A waveguide of width 2 with three bulges

x | 0 | 2 | 6 | 8 | 10 | 14 | 16 | 20 | 21 | 23
ceiling | 2 | 3 | 6 | 5 | 4 | 6 | 4 | 7 | 6 | 6
floor | 0 | 1 | 2 | 3 | 3 | 2 | 2 | 3 | 3 | 4

Two hard walls run straight between these heights, and level beyond them. Bound the eigenvalues λₙ of −∇² below the continuum.

Bounds are rounded outwards (lower ones down, upper ones up), and all levels with the potential V are rounded down. Gaps and percentages come from the printed numbers, and those over 300% keep two significant digits.

The continuum's edge is π²/4 = 2.467401. A cross-section of width w costs at least V = π²/w², so the lowest level of −f″ + Vf is a lower bound. Trial states f(x) times the local transverse ground state instead see W = V + (π²(a² + ab + b²)/3 + (a − b)²/4)/w², where a and b are the floor's and ceiling's slopes. So every level of −f″ + Wf is an upper bound (Born–Huang).

x | w | a, b | Ww²
0 to 2 | 2 | 1/2, 1/2 | 5π²/4 = 12.34
2 to 6 | 2 to 4 | 1/4, 3/4 | 61π²/48 + 1/16 = 12.61
6 to 8 | 4 to 2 | 1/2, −1/2 | 13π²/12 + 1/4 = 10.94
8 to 10 | 2 to 1 | 0, −1/2 | 13π²/12 + 1/16 = 10.75
10 to 14 | 1 to 4 | −1/4, 1/2 | 17π²/16 + 9/64 = 10.63
14 to 16 | 4 to 2 | 0, −1 | 4π²/3 + 1/4 = 13.41
16 to 20 | 2 to 4 | 1/4, 3/4 | 61π²/48 + 1/16 = 12.61
20 to 21 | 4 to 3 | 0, −1 | 4π²/3 + 1/4 = 13.41
21 to 23 | 3 to 2 | 1/2, 0 | 13π²/12 + 1/16 = 10.75

At the energy edge − κ², the solution that decays on the left starts with f′/f = κ. By Sturm, a level lies lower exactly if f has a node or ends with f′/f < −κ. In unit steps, integrate with each step's least V at κ = 1.3, and with its largest W at κ = 0.93. The integration carries unrounded values.

to x | w there | least V | f′/f | largest W | f′/f
1 | 2 | 2.467 | 1.300 | 3.084 | 1.189
2 | 2 | 2.467 | 1.300 | 3.084 | 1.215
3 | 5/2 | 1.579 | 0.952 | 3.151 | 1.242
4 | 3 | 1.097 | 0.667 | 2.017 | 0.767
5 | 7/2 | 0.806 | 0.418 | 1.401 | 0.302
6 | 4 | 0.617 | 0.172 | 1.029 | −0.301
7 | 3 | 0.617 | 0.002 | 1.216 | −1.142
8 | 2 | 1.097 | 0.291 | 2.736 | −1.961
9 | 3/2 | 2.467 | 1.183 | 4.780 | node
10 | 1 | 4.386 | 1.880 | 10.755 | –
11 | 7/4 | 3.223 | 1.576 | 10.627 | –
12 | 5/2 | 1.579 | 0.982 | 3.470 | –
13 | 13/4 | 0.934 | 0.585 | 1.700 | –
14 | 4 | 0.617 | 0.257 | 1.006 | –
15 | 3 | 0.617 | 0.068 | 1.490 | –
16 | 2 | 1.097 | 0.337 | 3.352 | –
17 | 5/2 | 1.579 | 0.769 | 3.151 | –
18 | 3 | 1.097 | 0.624 | 2.017 | –
19 | 7/2 | 0.806 | 0.403 | 1.401 | –
20 | 4 | 0.617 | 0.163 | 1.029 | –
21 | 3 | 0.617 | −0.005 | 1.490 | –
22 | 5/2 | 1.097 | 0.285 | 1.721 | –
23 | 2 | 1.579 | 0.753 | 2.689 | –

The first ends above −1.3 with no node, so no level is below 0.7774. The second has a node, so λ₁ ≤ 1.603. These and finer steps give these levels, where with V only the first is a bound:

step | levels with V | with W
1 | 0.9342, 0.9688, 1.024, 1.581, 1.695, 1.931, 2.3727, 2.4178 | 1.598, 1.602, 1.817, 2.4139
1/4 | 1.042, 1.072, 1.164, 1.765, 1.877, 2.177 | 1.368, 1.380, 1.483, 2.174, 2.324
1/32 | 1.078, 1.110, 1.217, 1.823, 1.939, 2.261 | 1.315, 1.329, 1.412, 2.106, 2.242

Cutting off a lead 1.5 widths down with a Robin wall of coefficient κ leaves a tail that costs at least its threshold minus κ². So λₙ is at least the smaller of that and the cut region's n-th level, which finite elements bound by Lehmann–Goerisch. The same functions, with tails that decay at the rate κ, give upper bounds. Binding is the edge minus the upper bound.

n | κ | lower | upper | binding/edge | gap/binding
1 | 1.115 | 1.22333 | 1.22334 | 50.4% | 0.00080%
2 | 1.093 | 1.27182 | 1.27183 | 48.5% | 0.00084%
3 | 1.059 | 1.34566 | 1.34567 | 45.5% | 0.00089%
4 | 0.6862 | 1.99638 | 1.99640 | 19.1% | 0.0042%
5 | 0.5996 | 2.10771 | 2.10772 | 14.6% | 0.0028%
6 | 0.2541 | 2.40271 | 2.40277 | 2.62% | 0.093%

Neumann cuts at x = 0 and 23 leave level 7 at or above 2.691, so exactly six levels lie below the edge. Of the binding energies of the first six, in steps of 1/32, V gives 112%, 114%, 111%, 137%, 147% and 320%, and W gives 93%, 95%, 94%, 77%, 63% and nothing.